Three-index inequalities that P, Q and G leave violated

Example 1: the molecule CH₅NOSi (SMILES [SiH3]N1CO1), in the valence orbitals of 6-31G

The molecule CH₅NOSi (SMILES [SiH3]N1CO1). Its nuclei are fixed at these points, in Å:
Si −0.063 0.027 −1.344
N 0.535 0.044 0.296
C −0.112 0.576 1.413
O −0.145 −0.786 1.245
H5 0.622 1.189 −1.903
H6 −1.518 0.161 −1.455
H7 0.389 −1.261 −1.849
H8 0.525 0.946 2.214
H9 −1.056 1.105 1.294
We keep 24 electrons in 21 localized RHF/6-31G valence orbitals, freeze 16 core electrons and leave out everything beyond the span of the intrinsic atomic orbitals (built on a minimal ANO-RCC basis). Filled in Hartree–Fock: 1 = σ(Si–N), 2 = σ(Si–H5), 3 = σ(Si–H6), 4 = σ(Si–H7), 5 = sp(N), 6 = σ(N–C), 7 = σ(N–O), 8 = σ(C–O), 9 = σ(C–H8), 10 = σ(C–H9), 11 = sp(O), 12 = p(O). Empty: 13 = σ*(Si–N), 14 = σ*(Si–H5), 15 = σ*(Si–H6), 16 = σ*(Si–H7), 17 = σ*(N–C), 18 = σ*(N–O), 19 = σ*(C–O), 20 = σ*(C–H8), 21 = σ*(C–H9).

H is the Hamiltonian in these orbitals, defined by its integrals rounded to doubles, and E₀ is its lowest singlet energy, in this finite basis and not the continuum. Energies are in millihartree, measured from the Hartree–Fock energy, rounded to −458.73512 hartree. Hartree–Fock means the solution that our iterations reach, which need not be the lowest. Bounds are proved, rounding errors included, and other numbers are only computed. The bounds are rounded outwards, and the windows between them come from the printed numbers. A solve can stop short of its optimum, usually by under 0.1 millihartree, so two solves of the same program can differ slightly.

A lower bound L comes from a semidefinite program that writes H − L as a sum of squares, plus terms that vanish at this electron number and spin. The P, Q and G conditions supply the squares O†O in which O is a sum of terms a_p a_q (P), of terms a†_p a†_q (Q), or of terms a†_p a_q and a constant (G). The T2′ condition supplies (C + u)†(C + u) + (C + v)(C + v)†, whose three-body parts cancel. Here C is a sum of cubic terms a†_p a_q a_r, and u and v are sums of single annihilators. The T1 condition supplies C†C + CC† with C a sum of terms a_p a_q a_r. For a singlet, T1 and T2′ each split by the spin of C, into a doublet and a quartet part. The quartet part of T2′ has no u or v, so it is plain T2. The dual program minimizes the energy over one- and two-electron density matrices that give the vanishing terms a zero mean and no allowed square a negative one. No real state need have these relaxed density matrices. A square's mean is a quadratic form in its coefficients, so each condition says that this form's matrix has no negative eigenvalue. To write it, we normal-order the terms with respect to Hartree–Fock, and count distinct products of spin-orbital operators as orthonormal.

An upper bound comes from a trial state, for which we try two or more choices of orbitals and starting point, suggested by a rough solve with the whole T2′ doublet, and keep the most promising. Apart from the bound, we compute the state's second-order perturbation correction, from a random sample of its terms if there are too many to sum.

A selected-CI trial state of about 1 million determinants in localized orbitals gives E₀ ≤ −225.2, and second-order perturbation theory would lower its energy by 0.55. P, Q and G give E₀ ≥ −306.1, so the window between the bounds is 80.9 wide.

We show by hand that no state has the relaxed density matrices of P, Q and G. Any C that is cubic in creators and annihilators has {C†, C} = C†C + CC† ≥ 0, and this anticommutator is at most a two-electron operator. To find short C that violate it, we take the terms that weigh most in the lowest eigenvectors of the T1 and T2 matrices, up to 900 for each spin and symmetry, and run a beam search over sums of up to four of them. Here are a few, picked for both violation and variety, with their coefficients rounded to integers. Spin orbitals are written as an orbital's number and a spin, n is a†a, and means are in thousandths. Everything is real, so ⟨{B†, A}⟩ = ⟨{A†, B}⟩.

Inequality 1 is of type T1, on 3 = σ(Si–H6), 13 = σ*(Si–N) and 15 = σ*(Si–H6).
Let C = a15↑ a13↑ a3↓.
{C†, C} = 1 − n13↑ − n15↑ − n3↓ + n13↑ n15↑ + n3↓ n13↑ + n3↓ n15↑
operator | trial state | relaxed
n13↑ | 10.92 | 22.64
n15↑ | 12.96 | 18.54
n3↓ | 988.77 | 983.14
n13↑ n15↑ | 0.34 | 8.90
n3↓ n13↑ | 10.46 | 12.44
n3↓ n15↑ | 3.15 | 2.32
At the relaxed density matrices:
⟨{C†, C}⟩ = 1000 − 22.64 − 18.54 − 983.14 + 8.90 + 12.44 + 2.32 = −0.66
That is negative, where the trial state gives 1.30. Imposing T1 on this triple of orbitals, with every choice of spins, raises the lower bound by 0.01.

Inequality 2 is of type T2, on 5 = sp(N) and 15 = σ*(Si–H6).
Let C = a†15↓ a15↑ a5↑.
{C†, C} = n15↓ + n5↑ n15↑ − n5↑ n15↓ − n15↑ n15↓
operator | trial state | relaxed
n15↓ | 12.96 | 18.54
n5↑ n15↑ | 11.42 | 8.58
n5↑ n15↓ | 12.49 | 11.23
n15↑ n15↓ | 10.16 | 16.45
At the relaxed density matrices:
⟨{C†, C}⟩ = 18.54 + 8.58 − 11.23 − 16.45 = −0.56
That is negative, where the trial state gives 1.73. Imposing T2′ on this triple of orbitals, with every choice of spins and any u and v, raises the lower bound by less than 0.01.

Inequality 3 is of type T1, on 3 = σ(Si–H6), 4 = σ(Si–H7), 15 = σ*(Si–H6) and 16 = σ*(Si–H7).
Let A = a16↑ a15↑ a3↑ and B = a16↑ a15↑ a4↑.
{A†, A} = 1 − n3↑ − n15↑ − n16↑ + n3↑ n15↑ + n3↑ n16↑ + n15↑ n16↑
{B†, B} = 1 − n4↑ − n15↑ − n16↑ + n4↑ n15↑ + n4↑ n16↑ + n15↑ n16↑
{A†, B} = −a†3↑ a4↑ + n15↑ a†3↑ a4↑ + n16↑ a†3↑ a4↑
operator | trial state | relaxed
n3↑ | 988.8 | 983.1
n15↑ | 13.0 | 18.5
n16↑ | 12.2 | 17.9
n3↑ n15↑ | 3.1 | 2.3
n3↑ n16↑ | 11.5 | 9.6
n15↑ n16↑ | 0.2 | 7.8
a†3↑ a4↑ | 1.6 | 0.4
n15↑ a†3↑ a4↑ | 1.0 | 1.2
n16↑ a†3↑ a4↑ | 1.1 | 1.2
n4↑ | 988.0 | 982.8
n4↑ n15↑ | 12.3 | 10.7
n4↑ n16↑ | 1.7 | 1.5
At the relaxed density matrices:
⟨{A†, A}⟩ = 1000 − 983.1 − 18.5 − 17.9 + 2.3 + 9.6 + 7.8 = 0.2
⟨{B†, B}⟩ = 1000 − 982.8 − 18.5 − 17.9 + 10.7 + 1.5 + 7.8 = 0.8
⟨{A†, B}⟩ = −0.4 + 1.2 + 1.2 = 2.0
Take C = A − B. Then ⟨{C†, C}⟩ = 0.2 + 0.8 − 2·2.0 = −3.0.
That is negative, where the trial state gives 0.8. Imposing T1 on these triples of orbitals, with every choice of spins, raises the lower bound by 0.10.

Inequality 4 is of type T2, on 2 = σ(Si–H5), 3 = σ(Si–H6), 4 = σ(Si–H7) and 13 = σ*(Si–N).
Let A = a†3↓ a4↓ a3↑, B = a†3↓ a2↓ a3↑ and D = a†3↓ a13↓ a13↑.
{A†, A} = n3↓ − n3↑ n3↓ + n3↑ n4↓ − n3↓ n4↓
{B†, B} = n3↓ + n2↓ n3↑ − n3↑ n3↓ − n2↓ n3↓
{D†, D} = n3↓ − n3↓ n13↑ + n13↑ n13↓ − n3↓ n13↓
{A†, B} = n3↑ a†4↓ a2↓ − n3↓ a†4↓ a2↓
{A†, D} = a†3↑ a†4↓ a13↓ a13↑
{B†, D} = a†3↑ a†2↓ a13↓ a13↑
operator | trial state | relaxed
n3↓ | 988.77 | 983.14
n3↑ n3↓ | 987.29 | 982.74
n3↑ n4↓ | 977.32 | 974.25
n3↓ n4↓ | 976.96 | 974.29
n3↑ a†4↓ a2↓ | 1.31 | 1.56
n3↓ a†4↓ a2↓ | 1.31 | 1.59
a†3↑ a†4↓ a13↓ a13↑ | −5.68 | −29.22
n2↓ n3↑ | 977.39 | 974.06
n2↓ n3↓ | 977.04 | 974.07
a†3↑ a†2↓ a13↓ a13↑ | −5.23 | −25.96
n3↓ n13↑ | 10.46 | 12.44
n13↑ n13↓ | 5.50 | 15.73
n3↓ n13↓ | 10.37 | 12.59
At the relaxed density matrices:
⟨{A†, A}⟩ = 983.14 − 982.74 + 974.25 − 974.29 = 0.36
⟨{B†, B}⟩ = 983.14 + 974.06 − 982.74 − 974.07 = 0.39
⟨{D†, D}⟩ = 983.14 − 12.44 + 15.73 − 12.59 = 973.84
⟨{A†, B}⟩ = 1.56 − 1.59 = −0.03
⟨{A†, D}⟩ = −29.22
⟨{B†, D}⟩ = −25.96
Take C = 15A + 13B + D. Then ⟨{C†, C}⟩ = 225·0.36 + 169·0.39 + 973.84 − 390·0.03 − 30·29.22 − 26·25.96 = −442.51.
That is negative, where the trial state gives 1390.33. Imposing T2′ on these triples of orbitals, with every choice of spins and any u and v, raises the lower bound by 0.10.

Inequality 5 is of type T1, on 2 = σ(Si–H5), 3 = σ(Si–H6), 4 = σ(Si–H7), 13 = σ*(Si–N), 15 = σ*(Si–H6) and 16 = σ*(Si–H7).
Let A = a15↑ a3↑ a13↓, B = a13↑ a4↑ a16↓ and D = a4↑ a3↑ a2↓.
{A†, A} = 1 − n3↑ − n15↑ − n13↓ + n3↑ n15↑ + n3↑ n13↓ + n13↓ n15↑
{B†, B} = 1 − n4↑ − n13↑ − n16↓ + n4↑ n13↑ + n4↑ n16↓ + n13↑ n16↓
{D†, D} = 1 − n3↑ − n4↑ − n2↓ + n3↑ n4↑ + n2↓ n3↑ + n2↓ n4↑
{A†, B} = 0
{A†, D} = a†15↑ a†13↓ a2↓ a4↑
{B†, D} = −a†13↑ a†16↓ a2↓ a3↑
operator | trial state | relaxed
n3↑ | 988.77 | 983.14
n15↑ | 12.96 | 18.54
n13↓ | 10.92 | 22.64
n3↑ n15↑ | 3.07 | 2.33
n3↑ n13↓ | 10.46 | 12.44
n13↓ n15↑ | 0.87 | 9.08
a†15↑ a†13↓ a2↓ a4↑ | 4.15 | 26.37
n4↑ | 988.02 | 982.83
n13↑ | 10.92 | 22.64
n16↓ | 12.17 | 17.90
n4↑ n13↑ | 10.25 | 12.74
n4↑ n16↓ | 1.72 | 1.42
n13↑ n16↓ | 0.51 | 9.04
a†13↑ a†16↓ a2↓ a3↑ | 4.52 | 29.28
n2↓ | 988.10 | 982.75
n3↑ n4↑ | 976.96 | 974.29
n2↓ n3↑ | 977.39 | 974.06
n2↓ n4↑ | 976.63 | 973.77
At the relaxed density matrices:
⟨{A†, A}⟩ = 1000 − 983.14 − 18.54 − 22.64 + 2.33 + 12.44 + 9.08 = −0.47
⟨{B†, B}⟩ = 1000 − 982.83 − 22.64 − 17.90 + 12.74 + 1.42 + 9.04 = −0.17
⟨{D†, D}⟩ = 1000 − 983.14 − 982.83 − 982.75 + 974.29 + 974.06 + 973.77 = 973.40
⟨{A†, D}⟩ = 26.37
⟨{B†, D}⟩ = −29.28
Take C = 15A − 14B − D. Then ⟨{C†, C}⟩ = −225·0.47 − 196·0.17 + 973.40 − 30·26.37 − 28·29.28 = −776.61.
That is negative, where the trial state gives 1377.30. Imposing T1 on these triples of orbitals, with every choice of spins, raises the lower bound by 0.25.

Inequality 6 is of type T1, on 1 = σ(Si–N), 2 = σ(Si–H5), 3 = σ(Si–H6), 4 = σ(Si–H7), 13 = σ*(Si–N), 14 = σ*(Si–H5), 15 = σ*(Si–H6) and 16 = σ*(Si–H7).
Let A = a15↑ a14↑ a3↑, B = a15↑ a14↑ a2↑, D = a15↑ a13↑ a4↑ and F = a16↑ a15↑ a1↑.
{A†, A} = 1 − n3↑ − n14↑ − n15↑ + n3↑ n14↑ + n3↑ n15↑ + n14↑ n15↑
{B†, B} = 1 − n2↑ − n14↑ − n15↑ + n2↑ n14↑ + n2↑ n15↑ + n14↑ n15↑
{D†, D} = 1 − n4↑ − n13↑ − n15↑ + n4↑ n13↑ + n4↑ n15↑ + n13↑ n15↑
{F†, F} = 1 − n1↑ − n15↑ − n16↑ + n1↑ n15↑ + n1↑ n16↑ + n15↑ n16↑
{A†, B} = −a†3↑ a2↑ + n14↑ a†3↑ a2↑ + n15↑ a†3↑ a2↑
{A†, D} = a†3↑ a†14↑ a13↑ a4↑
{A†, F} = −a†3↑ a†14↑ a16↑ a1↑
{B†, D} = a†2↑ a†14↑ a13↑ a4↑
{B†, F} = −a†2↑ a†14↑ a16↑ a1↑
{D†, F} = −a†4↑ a†13↑ a16↑ a1↑
operator | trial state | relaxed
n3↑ | 988.77 | 983.14
n14↑ | 12.09 | 18.02
n15↑ | 12.96 | 18.54
n3↑ n14↑ | 11.47 | 9.96
n3↑ n15↑ | 3.07 | 2.33
n14↑ n15↑ | 0.20 | 7.66
a†3↑ a2↑ | 1.62 | 0.52
n14↑ a†3↑ a2↑ | 1.05 | 1.22
n15↑ a†3↑ a2↑ | 0.97 | 1.20
a†3↑ a†14↑ a13↑ a4↑ | 0.17 | 1.61
a†3↑ a†14↑ a16↑ a1↑ | 0.11 | 1.62
n2↑ | 988.10 | 982.75
n2↑ n14↑ | 1.80 | 1.62
n2↑ n15↑ | 12.33 | 10.70
a†2↑ a†14↑ a13↑ a4↑ | −0.07 | −0.25
a†2↑ a†14↑ a16↑ a1↑ | 0.09 | 0.20
n4↑ | 988.02 | 982.83
n13↑ | 10.92 | 22.64
n4↑ n13↑ | 10.25 | 12.74
n4↑ n15↑ | 12.33 | 10.67
n13↑ n15↑ | 0.34 | 8.90
a†4↑ a†13↑ a16↑ a1↑ | −0.95 | −2.71
n1↑ | 989.16 | 982.74
n16↑ | 12.17 | 17.90
n1↑ n15↑ | 12.06 | 12.09
n1↑ n16↑ | 11.67 | 11.39
n15↑ n16↑ | 0.20 | 7.81
At the relaxed density matrices:
⟨{A†, A}⟩ = 1000 − 983.14 − 18.02 − 18.54 + 9.96 + 2.33 + 7.66 = 0.25
⟨{B†, B}⟩ = 1000 − 982.75 − 18.02 − 18.54 + 1.62 + 10.70 + 7.66 = 0.67
⟨{D†, D}⟩ = 1000 − 982.83 − 22.64 − 18.54 + 12.74 + 10.67 + 8.90 = 8.30
⟨{F†, F}⟩ = 1000 − 982.74 − 18.54 − 17.90 + 12.09 + 11.39 + 7.81 = 12.11
⟨{A†, B}⟩ = −0.52 + 1.22 + 1.20 = 1.90
⟨{A†, D}⟩ = 1.61
⟨{A†, F}⟩ = −1.62
⟨{B†, D}⟩ = −0.25
⟨{B†, F}⟩ = −0.20
⟨{D†, F}⟩ = 2.71
Take C = 4A − 3B − D + F. Then ⟨{C†, C}⟩ = 16·0.25 + 9·0.67 + 8.30 + 12.11 − 24·1.90 − 8·1.61 − 8·1.62 − 6·0.25 + 6·0.20 − 2·2.71 = −46.72.
That is negative, where the trial state gives 32.38. Imposing T1 on these triples of orbitals, with every choice of spins, raises the lower bound by 0.11.

Now we try longer operators. For each condition below we find the lowest eigenvector of its whole matrix at the relaxed density matrices of P, Q and G. We rank its cubic terms by their squared coefficient times their diagonal element's height above that eigenvalue. We take the highest, with every choice of spins on the same orbitals, and impose the condition on those alone, with any u and v for T2′. The eigenvalues are those of that smaller matrix, in thousandths. A negative eigenvalue is a violation, and any above −0.05 is shown as 0.

T1 quartet:
cubic terms | lowest eigenvalue | fifth | E₀ ≥ | gain
10 | −2.6 | 0 | −305.9 | 0.2
30 | −4.0 | 0 | −305.7 | 0.4
100 | −5.2 | −0.3 | −305.2 | 0.9
300 | −6.1 | −1.9 | −304.3 | 1.8
1330 (all) | −6.4 | −5.1 | −294.6 | 11.5

T2′ doublet:
cubic terms | lowest eigenvalue | fifth | E₀ ≥ | gain
17 | 0 | 0 | −306.1 | 0.0
55 | −7.8 | 0 | −305.1 | 1.0
167 | −19.0 | −3.4 | −301.4 | 4.7
486 | −28.3 | −10.8 | −289.1 | 17.0
1524 | −36.1 | −21.9 | −266.5 | 39.6
4368 | −40.8 | −31.8 | −244.8 | 61.3
9261 (all) | −41.9 | −36.5 | −228.2 | 77.9

Example 2: formaldoxime with its C–H5 bond stretched to 1.25 Å, in the valence orbitals of 6-31G

The definitions and methods carry over from above, with every symbol now referring to this example.

Formaldoxime (CH₃NO, SMILES C=NO), with its C–H5 bond stretched from 1.08 to 1.25 Å. Its nuclei are fixed at these points, in Å:
C −0.166 −1.136 0
N 0.489 −0.064 0
O −0.259 1.105 0
H4 −1.25 −1.193 0
H5 0.499 −2.195 0
H6 0.397 1.816 0
We keep 18 electrons in 15 localized RHF/6-31G valence orbitals, freeze 6 core electrons and leave out everything beyond the span of the intrinsic atomic orbitals (built on a minimal ANO-RCC basis). Filled in Hartree–Fock: 1 = σ(C–N), 2 = π(C–N), 3 = σ(C–H4), 4 = σ(C–H5), 5 = sp(N), 6 = σ(N–O), 7 = sp(O), 8 = p(O), 9 = σ(O–H6). Empty: 10 = σ*(C–N), 11 = π*(C–N), 12 = σ*(C–H4), 13 = σ*(C–H5), 14 = σ*(N–O), 15 = σ*(O–H6).

Energies are in millihartree, measured from the Hartree–Fock energy, rounded to −168.74356 hartree.

A selected-CI trial state of about 1.8 million determinants in localized orbitals gives E₀ ≤ −193.3, and second-order perturbation theory would lower its energy by less than 0.01. P, Q and G give E₀ ≥ −240.8, so the window between the bounds is 47.5 wide.

Inequality 1 is of type T1, on 3 = σ(C–H4), 11 = π*(C–N) and 12 = σ*(C–H4).
Let C = a12↑ a11↑ a3↓.
{C†, C} = 1 − n11↑ − n12↑ − n3↓ + n11↑ n12↑ + n3↓ n11↑ + n3↓ n12↑
operator | trial state | relaxed
n11↑ | 48.18 | 63.90
n12↑ | 11.52 | 16.23
n3↓ | 988.79 | 984.18
n11↑ n12↑ | 0.73 | 6.37
n3↓ n11↑ | 46.82 | 54.93
n3↓ n12↑ | 2.96 | 1.57
At the relaxed density matrices:
⟨{C†, C}⟩ = 1000 − 63.90 − 16.23 − 984.18 + 6.37 + 54.93 + 1.57 = −1.44
That is negative, where the trial state gives 2.02. Imposing T1 on this triple of orbitals, with every choice of spins, raises the lower bound by 0.04.

Inequality 2 is of type T2, on 7 = sp(O), 9 = σ(O–H6), 11 = π*(C–N) and 15 = σ*(O–H6).
Let A = a†11↓ a15↑ a9↑ and B = a†11↓ a15↑ a7↑.
{A†, A} = n11↓ + n9↑ n15↑ − n9↑ n11↓ − n11↓ n15↑
{B†, B} = n11↓ + n7↑ n15↑ − n7↑ n11↓ − n11↓ n15↑
{A†, B} = n15↑ a†9↑ a7↑ − n11↓ a†9↑ a7↑
operator | trial state | relaxed
n11↓ | 48.2 | 63.9
n9↑ n15↑ | 2.1 | 4.1
n9↑ n11↓ | 47.4 | 58.2
n11↓ n15↑ | 0.9 | 11.1
n15↑ a†9↑ a7↑ | 2.7 | 3.0
n11↓ a†9↑ a7↑ | 0.1 | 0.8
n7↑ n15↑ | 11.1 | 13.9
n7↑ n11↓ | 47.8 | 62.2
At the relaxed density matrices:
⟨{A†, A}⟩ = 63.9 + 4.1 − 58.2 − 11.1 = −1.3
⟨{B†, B}⟩ = 63.9 + 13.9 − 62.2 − 11.1 = 4.5
⟨{A†, B}⟩ = 3.0 − 0.8 = 2.2
Take C = 2A − B. Then ⟨{C†, C}⟩ = −4·1.3 + 4.5 − 4·2.2 = −9.5.
That is negative, where the trial state gives 8.2. Imposing T2′ on these triples of orbitals, with every choice of spins and any u and v, raises the lower bound by 0.04.

Inequality 3 is of type T1, on 3 = σ(C–H4), 4 = σ(C–H5), 11 = π*(C–N) and 12 = σ*(C–H4).
Let A = a12↑ a11↑ a3↑ and B = a12↑ a11↑ a4↑.
{A†, A} = 1 − n3↑ − n11↑ − n12↑ + n3↑ n11↑ + n3↑ n12↑ + n11↑ n12↑
{B†, B} = 1 − n4↑ − n11↑ − n12↑ + n4↑ n11↑ + n4↑ n12↑ + n11↑ n12↑
{A†, B} = −a†3↑ a4↑ + n11↑ a†3↑ a4↑ + n12↑ a†3↑ a4↑
operator | trial state | relaxed
n3↑ | 988.8 | 984.2
n11↑ | 48.2 | 63.9
n12↑ | 11.5 | 16.2
n3↑ n11↑ | 46.7 | 55.4
n3↑ n12↑ | 2.3 | 1.2
n11↑ n12↑ | 0.7 | 6.4
a†3↑ a4↑ | 1.1 | 0.3
n11↑ a†3↑ a4↑ | −0.5 | −3.7
n12↑ a†3↑ a4↑ | 0.6 | 0.7
n4↑ | 982.2 | 977.7
n4↑ n11↑ | 46.2 | 54.3
n4↑ n12↑ | 10.8 | 10.3
At the relaxed density matrices:
⟨{A†, A}⟩ = 1000 − 984.2 − 63.9 − 16.2 + 55.4 + 1.2 + 6.4 = −1.3
⟨{B†, B}⟩ = 1000 − 977.7 − 63.9 − 16.2 + 54.3 + 10.3 + 6.4 = 13.2
⟨{A†, B}⟩ = −0.3 − 3.7 + 0.7 = −3.3
Take C = 3A + B. Then ⟨{C†, C}⟩ = −9·1.3 + 13.2 − 6·3.3 = −18.3.
That is negative, where the trial state gives 20.6. Imposing T1 on these triples of orbitals, with every choice of spins, raises the lower bound by 0.08.

Inequality 4 is of type T2, on 2 = π(C–N), 4 = σ(C–H5), 11 = π*(C–N), 13 = σ*(C–H5) and 14 = σ*(N–O).
Let A = a†4↓ a11↓ a4↑, B = a†4↓ a13↓ a2↑ and D = a†4↓ a2↓ a14↑.
{A†, A} = n4↓ − n4↑ n4↓ + n4↑ n11↓ − n4↓ n11↓
{B†, B} = n4↓ − n2↑ n4↓ + n2↑ n13↓ − n4↓ n13↓
{D†, D} = n4↓ + n2↓ n14↑ − n4↓ n14↑ − n2↓ n4↓
{A†, B} = a†4↑ a†11↓ a13↓ a2↑
{A†, D} = a†4↑ a†11↓ a2↓ a14↑
{B†, D} = a†2↑ a†13↓ a2↓ a14↑
operator | trial state | relaxed
n4↓ | 982.16 | 977.69
n4↑ n4↓ | 978.34 | 976.19
n4↑ n11↓ | 46.22 | 53.71
n4↓ n11↓ | 46.22 | 54.28
a†4↑ a†11↓ a13↓ a2↑ | −7.02 | −11.67
a†4↑ a†11↓ a2↓ a14↑ | 2.65 | 6.13
n2↑ n4↓ | 942.57 | 937.05
n2↑ n13↓ | 16.32 | 14.79
n4↓ n13↓ | 2.41 | 1.72
a†2↑ a†13↓ a2↓ a14↑ | −0.19 | −0.34
n2↓ n14↑ | 21.19 | 21.53
n4↓ n14↑ | 22.66 | 20.19
n2↓ n4↓ | 941.48 | 936.42
At the relaxed density matrices:
⟨{A†, A}⟩ = 977.69 − 976.19 + 53.71 − 54.28 = 0.93
⟨{B†, B}⟩ = 977.69 − 937.05 + 14.79 − 1.72 = 53.71
⟨{D†, D}⟩ = 977.69 + 21.53 − 20.19 − 936.42 = 42.61
⟨{A†, B}⟩ = −11.67
⟨{A†, D}⟩ = 6.13
⟨{B†, D}⟩ = −0.34
Take C = 5A + B − D. Then ⟨{C†, C}⟩ = 25·0.93 + 53.71 + 42.61 − 10·11.67 − 10·6.13 + 2·0.34 = −57.75.
That is negative, where the trial state gives 91.89. Imposing T2′ on these triples of orbitals, with every choice of spins and any u and v, raises the lower bound by 0.19.

Inequality 5 is of type T1, on 2 = π(C–N), 3 = σ(C–H4), 5 = sp(N), 11 = π*(C–N) and 12 = σ*(C–H4).
Let A = a12↑ a3↑ a11↓, B = a12↑ a2↑ a12↓ and D = a5↑ a3↑ a2↓.
{A†, A} = 1 − n3↑ − n12↑ − n11↓ + n3↑ n12↑ + n3↑ n11↓ + n11↓ n12↑
{B†, B} = 1 − n2↑ − n12↑ − n12↓ + n2↑ n12↑ + n2↑ n12↓ + n12↑ n12↓
{D†, D} = 1 − n3↑ − n5↑ − n2↓ + n3↑ n5↑ + n2↓ n3↑ + n2↓ n5↑
{A†, B} = a†3↑ a†11↓ a12↓ a2↑
{A†, D} = a†12↑ a†11↓ a2↓ a5↑
{B†, D} = 0
operator | trial state | relaxed
n3↑ | 988.79 | 984.18
n12↑ | 11.52 | 16.23
n11↓ | 48.18 | 63.90
n3↑ n12↑ | 2.30 | 1.25
n3↑ n11↓ | 46.82 | 54.93
n11↓ n12↑ | 1.78 | 7.88
a†3↑ a†11↓ a12↓ a2↑ | −5.41 | −8.90
a†12↑ a†11↓ a2↓ a5↑ | 15.00 | 32.26
n2↑ | 958.39 | 950.97
n12↓ | 11.52 | 16.23
n2↑ n12↑ | 10.42 | 11.22
n2↑ n12↓ | 10.34 | 11.26
n12↑ n12↓ | 8.24 | 14.20
n5↑ | 994.39 | 986.76
n2↓ | 958.39 | 950.97
n3↑ n5↑ | 983.28 | 976.35
n2↓ n3↑ | 948.53 | 941.05
n2↓ n5↑ | 953.62 | 941.38
At the relaxed density matrices:
⟨{A†, A}⟩ = 1000 − 984.18 − 16.23 − 63.90 + 1.25 + 54.93 + 7.88 = −0.25
⟨{B†, B}⟩ = 1000 − 950.97 − 16.23 − 16.23 + 11.22 + 11.26 + 14.20 = 53.25
⟨{D†, D}⟩ = 1000 − 984.18 − 986.76 − 950.97 + 976.35 + 941.05 + 941.38 = 936.87
⟨{A†, B}⟩ = −8.90
⟨{A†, D}⟩ = 32.26
Take C = 20A + 3B − D. Then ⟨{C†, C}⟩ = −400·0.25 + 9·53.25 + 936.87 − 120·8.90 − 40·32.26 = −1042.28.
That is negative, where the trial state gives 1086.79. Imposing T1 on these triples of orbitals, with every choice of spins, raises the lower bound by 0.13.

Inequality 6 is of type T2, on 2 = π(C–N), 3 = σ(C–H4), 4 = σ(C–H5), 11 = π*(C–N) and 12 = σ*(C–H4).
Let A = a†3↓ a11↓ a3↑, B = a†4↓ a11↓ a3↑ and D = a†3↓ a12↓ a2↑.
{A†, A} = n3↓ − n3↑ n3↓ + n3↑ n11↓ − n3↓ n11↓
{B†, B} = n4↓ − n3↑ n4↓ + n3↑ n11↓ − n4↓ n11↓
{D†, D} = n3↓ − n2↑ n3↓ + n2↑ n12↓ − n3↓ n12↓
{A†, B} = a†4↓ a3↓ − n3↑ a†4↓ a3↓ − n11↓ a†4↓ a3↓
{A†, D} = a†3↑ a†11↓ a12↓ a2↑
{B†, D} = 0
operator | trial state | relaxed
n3↓ | 988.79 | 984.18
n3↑ n3↓ | 985.80 | 983.55
n3↑ n11↓ | 46.82 | 54.93
n3↓ n11↓ | 46.71 | 55.43
a†4↓ a3↓ | 1.14 | 0.32
n3↑ a†4↓ a3↓ | 0.60 | 0.52
n11↓ a†4↓ a3↓ | −0.49 | −3.66
a†3↑ a†11↓ a12↓ a2↑ | −5.41 | −8.90
n4↓ | 982.16 | 977.69
n3↑ n4↓ | 971.90 | 968.20
n4↓ n11↓ | 46.22 | 54.28
n2↑ n3↓ | 948.53 | 941.05
n2↑ n12↓ | 10.34 | 11.26
n3↓ n12↓ | 2.30 | 1.25
At the relaxed density matrices:
⟨{A†, A}⟩ = 984.18 − 983.55 + 54.93 − 55.43 = 0.13
⟨{B†, B}⟩ = 977.69 − 968.20 + 54.93 − 54.28 = 10.14
⟨{D†, D}⟩ = 984.18 − 941.05 + 11.26 − 1.25 = 53.14
⟨{A†, B}⟩ = 0.32 − 0.52 + 3.66 = 3.46
⟨{A†, D}⟩ = −8.90
Take C = 5A − B + D. Then ⟨{C†, C}⟩ = 25·0.13 + 10.14 + 53.14 − 10·3.46 − 10·8.90 = −57.07.
That is negative, where the trial state gives 72.26. Imposing T2′ on these triples of orbitals, with every choice of spins and any u and v, raises the lower bound by 0.14.

Now we try longer operators.

T2′ doublet:
cubic terms | lowest eigenvalue | fifth | E₀ ≥ | gain
16 | −2.0 | 0 | −240.7 | 0.1
43 | −14.0 | 0 | −239.4 | 1.4
152 | −21.1 | −6.9 | −231.6 | 9.2
449 | −26.8 | −14.6 | −217.4 | 23.4
1360 | −29.7 | −21.7 | −200.8 | 40.0
3375 (all) | −29.9 | −25.0 | −195.0 | 45.8